One electron on the bare nuclei of CH₄FOP (SMILES OC(F)P)

The 8 nuclei of CH₄FOP are fixed by this idealized Z-matrix, in bohr and degrees:
O1
C2 O1 2.65
F3 C2 2.55 O1 105
P4 C2 3.4 O1 118 F3 110
H5 O1 1.85 C2 103 F3 −5
H6 C2 2.05 O1 110 H5 −125
H7 P4 2.65 C2 97 O1 50
H8 P4 2.65 C2 97 O1 −45
One nonrelativistic electron in ℝ³ has H = −½Δ − Σ Zᵢ/rᵢ in atomic units. We enclose the deepest levels of this ion, CH₄FOP⁴¹⁺.

Bounds are rounded outwards (lower ones down, upper ones up). Percentages come from the printed numbers.

Near a nucleus Z, the other 7 attract by Φ + U₁ + U₂ + …, where the multipole Uₗ has the angular mean square (Mₗrˡ)²/(2l+1), so M₁ is the field. Its 1s level should be near e = −Z²/2 − Φ. Distances are shown rounded, but all sums use them unrounded.
O1: Φ = 6/2.65 + 9/4.13 + 15/5.20 + 1/1.85 + 1/3.87 + 1/5.40 + 1/5.33 ≈ 8.502, so e ≈ −40.502. The fields, 0.85 from C2, 0.55 from P4, 0.53 from F3, 0.29 from H5 and 3 more, combine to M₁ = 1.85; M₂ = 0.409 and M₃ = 0.174.
F3: Φ = 8/4.13 + 6/2.55 + 15/4.58 + 1/3.79 + 1/3.81 + 1/6.57 + 1/5.05 ≈ 8.441, so e ≈ −48.941. The fields, 0.92 from C2, 0.71 from P4, 0.47 from O1, 0.070 from H5 and 3 more, combine to M₁ = 1.96; M₂ = 0.467 and M₃ = 0.138.
P4: Φ = 8/5.20 + 6/3.4 + 9/4.58 + 1/6.07 + 1/4.58 + 2×1/2.65 ≈ 6.404, so e ≈ −118.904. The fields, 0.52 from C2, 0.43 from F3, 0.30 from O1, 0.14 from H7 and 3 more, combine to M₁ = 1.21; M₂ = 0.214 and M₃ = 0.070.

Cutting space into disjoint balls and their exterior, with Neumann conditions, lowers every level. For a nucleus alone in a ball of radius d, the slopes of hydrogen's regular s and p solutions at Zd give floors, in units of Z²: P (d = 1) has its first two levels above −0.501×225 and −0.126×225; F (d = 1.1) has its first two levels above −0.501×81 and −0.142×81; O (d = 0.9) has its first two levels above −0.501×64 and −0.167×64; C (d = 0.7) has no level under −0.522×36; H (d = 0.5) has no level under −3.056. In P4's ball the others attract by at most Σ Z/(distance − 1) ≈ 8/4.20 + 6/2.4 + 9/3.58 + 1/5.07 + 1/3.58 + 2×1/1.65, which rounds up to 8.7. The exterior's potential is harmonic, so it is lowest on some ball's surface. For each ball, here are that attraction, the floors under its first two levels, and the floor under the potential on its surface.
ball | others | first | second | surface
O1 | 11.6 | −43.7 | −22.3 | −20.5
C2 | 16.2 | −35.0 | – | −24.8
F3 | 12.3 | −52.9 | −23.9 | −20.5
P4 | 8.7 | −121.5 | −37.1 | −23.7
H5 (the worst H) | 13.9 | −17.0 | – | −15.9
So at most 3 levels lie under ρ = −37.1, set by P4's second level, and the ground energy is at least −121.5, against −882 for the united atom. The balls tried give no ρ a full hartree above the 1s levels of C, so those aren't enclosed.

With that count, Temple's lower bound lies about σ²/(−37.1 − e) under the energy of a trial function with variance σ². A plain 1s has σ² ≈ M₁²/Z² + 9M₂²/2Z⁴ + 45M₃²/Z⁶. The factor 1 + Σ Uₗ(1/(lZ²) + r/((l+1)Z)), over l ≤ L, cancels those multipoles and gains about 9M₁²/4Z⁴ + 15M₂²/2Z⁶ + 525M₃²/8Z⁸.
O1: σ² ≈ 1.85²/64 + 0.409²/910 + 0.174²/5825 ≈ 0.054, and with every remainder bounded it is at most 0.054, costing 0.054/3.40 = 0.016. Polarizing gains 0.0019 + 4.8×10⁻⁶ + 1.2×10⁻⁷, and leaves σ² ≤ 0.00030, 3.5×10⁻⁵, 2.8×10⁻⁵ for L = 1, 2, 3.
F3: σ² ≈ 1.96²/81 + 0.467²/1458 + 0.138²/11810 ≈ 0.048, and with every remainder bounded it is at most 0.048, costing 0.048/11.8 = 0.0041. Polarizing gains 0.0013 + 3.1×10⁻⁶ + 2.9×10⁻⁸, and leaves σ² ≤ 0.00022, 1.6×10⁻⁵, 1.4×10⁻⁵ for L = 1, 2, 3.
P4: σ² ≈ 1.21²/225 + 0.214²/11250 + 0.070²/253125 ≈ 0.0065, and with every remainder bounded it is at most 0.0066, costing 0.0066/81.8 = 8.1×10⁻⁵. Polarizing gains 6.5×10⁻⁵ + 3.0×10⁻⁸ + 1.3×10⁻¹⁰, and leaves σ² ≤ 4.6×10⁻⁶, 5.2×10⁻⁸, 3.1×10⁻⁸ for L = 1, 2, 3.

Lehmann's method treats the 3 functions together: if (H−λ)(H−ρ) is negative on the span of m of them, m levels lie between λ and ρ. Terms between sites are bounded by Cauchy–Schwarz. This and Ritz's upper bounds take 0.3 s of interval arithmetic. The table has each level's enclosure without polarization, its widths before rounding as L grows, and the best enclosure.
level | near | L=0 | widths at L=1, 2, 3 | best | width/Φ
1 | P4 | [−118.904502, −118.904421] | 6×10⁻⁸, 6×10⁻¹⁰, 3×10⁻¹⁰ | [−118.904487253, −118.904487252] | 2×10⁻⁸%
2 | F3 | [−48.9447, −48.9405] | 2×10⁻⁵, 1×10⁻⁶, 1×10⁻⁶ | [−48.9418951, −48.9418941] | 1×10⁻⁵%
3 | O1 | [−40.519, −40.502] | 9×10⁻⁵, 9×10⁻⁶, 7×10⁻⁶ | [−40.504119, −40.504111] | 9×10⁻⁵%

To more digits O1's e is in [−40.5022209, −40.5022208], so level 3 lies between 0.00189 and 0.00190 below it. The balls' −121.5 was 2.2% too low.